A ground-state mean from energy bounds: a multi-spin Ising model in a transverse field on an infinite chain of corner-sharing squares

Each site has a spin ½ with Pauli matrices X, Y, Z, and a string is a product of these. H is the sum of h over all shifts of the site numbers by multiples of 3. Its ground-state energy is e₀ for each copy of h. Enclose ⟨O⟩ in any ground state that those shifts leave unchanged, for
  (a) h = −Z₁Z₂Z₃Z₄ − 2X₁ − 2X₂ − 2X₃
    O = Z₁Z₂Z₃Z₄
  (b) h = 3Z₁Z₂Z₃Z₄ − X₁ − X₂ − X₃
    O = −Z₁Z₂Z₃Z₄
  (c) h = −3Z₁Z₂Z₃Z₄ − 4X₁ − 4X₂ − 4X₃
    O = Z₁Z₂Z₃Z₄
  (d) h = 3Z₁Z₂Z₃Z₄ − X₁ − 5X₂ − 5X₃
    O = X₁ + X₂ + X₃

Bounds are rounded outwards (lower ones down, upper ones up). Percentages come from the rounded numbers as printed.

(a) For an upper bound, take the state with X₁ = X₂ = X₃ = 1, repeated every three sites. Only products of the fixed strings have nonzero means, so ⟨Z₁Z₂Z₃Z₄⟩ = 0. This gives ⟨h⟩ = −2 − 2 − 2 = −6.

From here on, consider only states that H's shifts leave unchanged, so that a string and its shifts have the same mean. If K = h + λO has ⟨K⟩ ≥ L in every such state, then in a ground state λ⟨O⟩ is at least L minus the trial energy.

For λ = 1, K = −2X₁ − 2X₂ − 2X₃. On any set of mutually anticommuting strings P, Σ⟨P⟩² ≤ 1, because the operator Σ⟨P⟩P has the mean Σ⟨P⟩² and squares to that same number. These inequalities can be added with weights. The weighted sets
  1 × {X₁}
  1 × {X₂}
  1 × {X₃}
add up to ⟨X₁⟩² + ⟨X₂⟩² + ⟨X₃⟩² ≤ 3. By Cauchy–Schwarz, with each squared coupling divided by its coefficient in that sum,
  ⟨K⟩² ≤ 3·(4 + 4 + 4) = 36,
so ⟨O⟩ ≥ (−√36 + 6) ≥ 0.000.

For λ = −1, K = −2Z₁Z₂Z₃Z₄ − 2X₁ − 2X₂ − 2X₃. The weighted sets
  1 × {Z₁Z₂Z₃Z₄, X₁}
  1 × {Z₁Z₂Z₃Z₄, X₂}
  1 × {Z₁Z₂Z₃Z₄, X₃}
add up to 3⟨Z₁Z₂Z₃Z₄⟩² + ⟨X₁⟩² + ⟨X₂⟩² + ⟨X₃⟩² ≤ 3. By Cauchy–Schwarz,
  ⟨K⟩² ≤ 3·(4/3 + 4 + 4 + 4) = 40,
so ⟨O⟩ ≤ (√40 − 6) ≤ 0.325.

Hence 0.000 ≤ ⟨O⟩ ≤ 0.325, which is 16% of [−1, 1]. Numerically (uncertified, on a ring of 12 sites) ⟨O⟩ ≈ 0.125.

(b) For an upper bound, start from the state with X₁ = X₂ = X₃ = 1, repeated every three sites. With c = cos θ and s = sin θ, U = exp(iθG/2) has U†PU = cP + i·sPG if P anticommutes with G. Apply U, with all its repeats, for
  G = Z₁Y₂Z₃Z₄, c₁ = 4/5, s₁ = −3/5
Only products of the fixed strings have nonzero means in the starting state, so ⟨Z₁Z₂Z₃Z₄⟩ = s₁ = −3/5, ⟨X₁⟩ = c₁² = 16/25, ⟨X₂⟩ = ⟨X₃⟩ = c₁ = 4/5. This gives ⟨h⟩ = 3·(−3/5) − 16/25 − 4/5 − 4/5 = −4.04.

For λ = 3/2, K = (3/2)Z₁Z₂Z₃Z₄ − X₁ − X₂ − X₃. The weighted sets
  1 × {Z₁Z₂Z₃Z₄, X₁}
  1 × {Z₁Z₂Z₃Z₄, X₂}
  1 × {Z₁Z₂Z₃Z₄, X₃}
add up to 3⟨Z₁Z₂Z₃Z₄⟩² + ⟨X₁⟩² + ⟨X₂⟩² + ⟨X₃⟩² ≤ 3. By Cauchy–Schwarz,
  ⟨K⟩² ≤ 3·((9/4)/3 + 1 + 1 + 1) = 45/4,
so ⟨O⟩ ≥ (−√(45/4) + 4.04)/(3/2) ≥ 0.457.

For λ = −3, K = 6Z₁Z₂Z₃Z₄ − X₁ − X₂ − X₃. The weighted sets
  1 × {Z₁Z₂Z₃Z₄, X₁}
  1 × {Z₁Z₂Z₃Z₄, X₂}
  1 × {Z₁Z₂Z₃Z₄, X₃}
add up to 3⟨Z₁Z₂Z₃Z₄⟩² + ⟨X₁⟩² + ⟨X₂⟩² + ⟨X₃⟩² ≤ 3. By Cauchy–Schwarz,
  ⟨K⟩² ≤ 3·(36/3 + 1 + 1 + 1) = 45,
so ⟨O⟩ ≤ (√45 − 4.04)/3 ≤ 0.890.

Hence 0.457 ≤ ⟨O⟩ ≤ 0.890, which is 22% of [−1, 1]. Numerically ⟨O⟩ ≈ 0.657.

(c) For an upper bound, start from the state with X₁ = X₂ = X₃ = 1, repeated every three sites. Apply U, with all its repeats, for
  G = Z₁Y₂Z₃Z₄, c₁ = 40/41, s₁ = 9/41
Then ⟨Z₁Z₂Z₃Z₄⟩ = s₁ = 9/41, ⟨X₁⟩ = c₁² = 1600/1681, ⟨X₂⟩ = ⟨X₃⟩ = c₁ = 40/41. This gives ⟨h⟩ = −3·(9/41) − 4·(1600/1681) − 4·(40/41) − 4·(40/41) ≤ −12.2706.

For λ = 3/2, K = −(3/2)Z₁Z₂Z₃Z₄ − 4X₁ − 4X₂ − 4X₃. The weighted sets
  1 × {Z₁Z₂Z₃Z₄, X₁}
  1 × {Z₁Z₂Z₃Z₄, X₂}
  1 × {Z₁Z₂Z₃Z₄, X₃}
add up to 3⟨Z₁Z₂Z₃Z₄⟩² + ⟨X₁⟩² + ⟨X₂⟩² + ⟨X₃⟩² ≤ 3. By Cauchy–Schwarz,
  ⟨K⟩² ≤ 3·((9/4)/3 + 16 + 16 + 16) = 585/4,
so ⟨O⟩ ≥ (−√(585/4) + 12.2706)/(3/2) ≥ 0.118.

For λ = −3/2, K = −(9/2)Z₁Z₂Z₃Z₄ − 4X₁ − 4X₂ − 4X₃. The weighted sets
  1 × {Z₁Z₂Z₃Z₄, X₁}
  1 × {Z₁Z₂Z₃Z₄, X₂}
  1 × {Z₁Z₂Z₃Z₄, X₃}
add up to 3⟨Z₁Z₂Z₃Z₄⟩² + ⟨X₁⟩² + ⟨X₂⟩² + ⟨X₃⟩² ≤ 3. By Cauchy–Schwarz,
  ⟨K⟩² ≤ 3·((81/4)/3 + 16 + 16 + 16) = 657/4,
so ⟨O⟩ ≤ (√(657/4) − 12.2706)/(3/2) ≤ 0.364.

Hence 0.118 ≤ ⟨O⟩ ≤ 0.364, which is 12% of [−1, 1]. Numerically ⟨O⟩ ≈ 0.186.

(d) For an upper bound, start from the state with X₁ = X₂ = X₃ = 1, repeated every three sites. Apply U, with all its repeats, for
  G = Z₁Y₂Z₃Z₄, c₁ = 40/41, s₁ = −9/41
Then ⟨Z₁Z₂Z₃Z₄⟩ = s₁ = −9/41, ⟨X₁⟩ = c₁² = 1600/1681, ⟨X₂⟩ = ⟨X₃⟩ = c₁ = 40/41. This gives ⟨h⟩ = 3·(−9/41) − 1600/1681 − 5·(40/41) − 5·(40/41) ≤ −11.3664.

For λ = 1, K = 3Z₁Z₂Z₃Z₄ − 4X₂ − 4X₃. The weighted sets
  1 × {Z₁Z₂Z₃Z₄, X₂}
  1 × {Z₁Z₂Z₃Z₄, X₃}
add up to 2⟨Z₁Z₂Z₃Z₄⟩² + ⟨X₂⟩² + ⟨X₃⟩² ≤ 2. By Cauchy–Schwarz,
  ⟨K⟩² ≤ 2·(9/2 + 16 + 16) = 73,
so ⟨O⟩ ≥ (−√73 + 11.3664) ≥ 2.822.

For λ = −3/2, K = 3Z₁Z₂Z₃Z₄ − (5/2)X₁ − (13/2)X₂ − (13/2)X₃. The weighted sets
  2 × {Z₁Z₂Z₃Z₄, X₁}
  5 × {Z₁Z₂Z₃Z₄, X₂}
  5 × {Z₁Z₂Z₃Z₄, X₃}
add up to 12⟨Z₁Z₂Z₃Z₄⟩² + 2⟨X₁⟩² + 5⟨X₂⟩² + 5⟨X₃⟩² ≤ 12. By Cauchy–Schwarz,
  ⟨K⟩² ≤ 12·(9/12 + (25/4)/2 + (169/4)/5 + (169/4)/5) = 2493/10,
so ⟨O⟩ ≤ (√(2493/10) − 11.3664)/(3/2) ≤ 2.949.

Hence 2.822 ≤ ⟨O⟩ ≤ 2.949, which is 2.1% of [−3, 3]. Numerically ⟨O⟩ ≈ 2.880.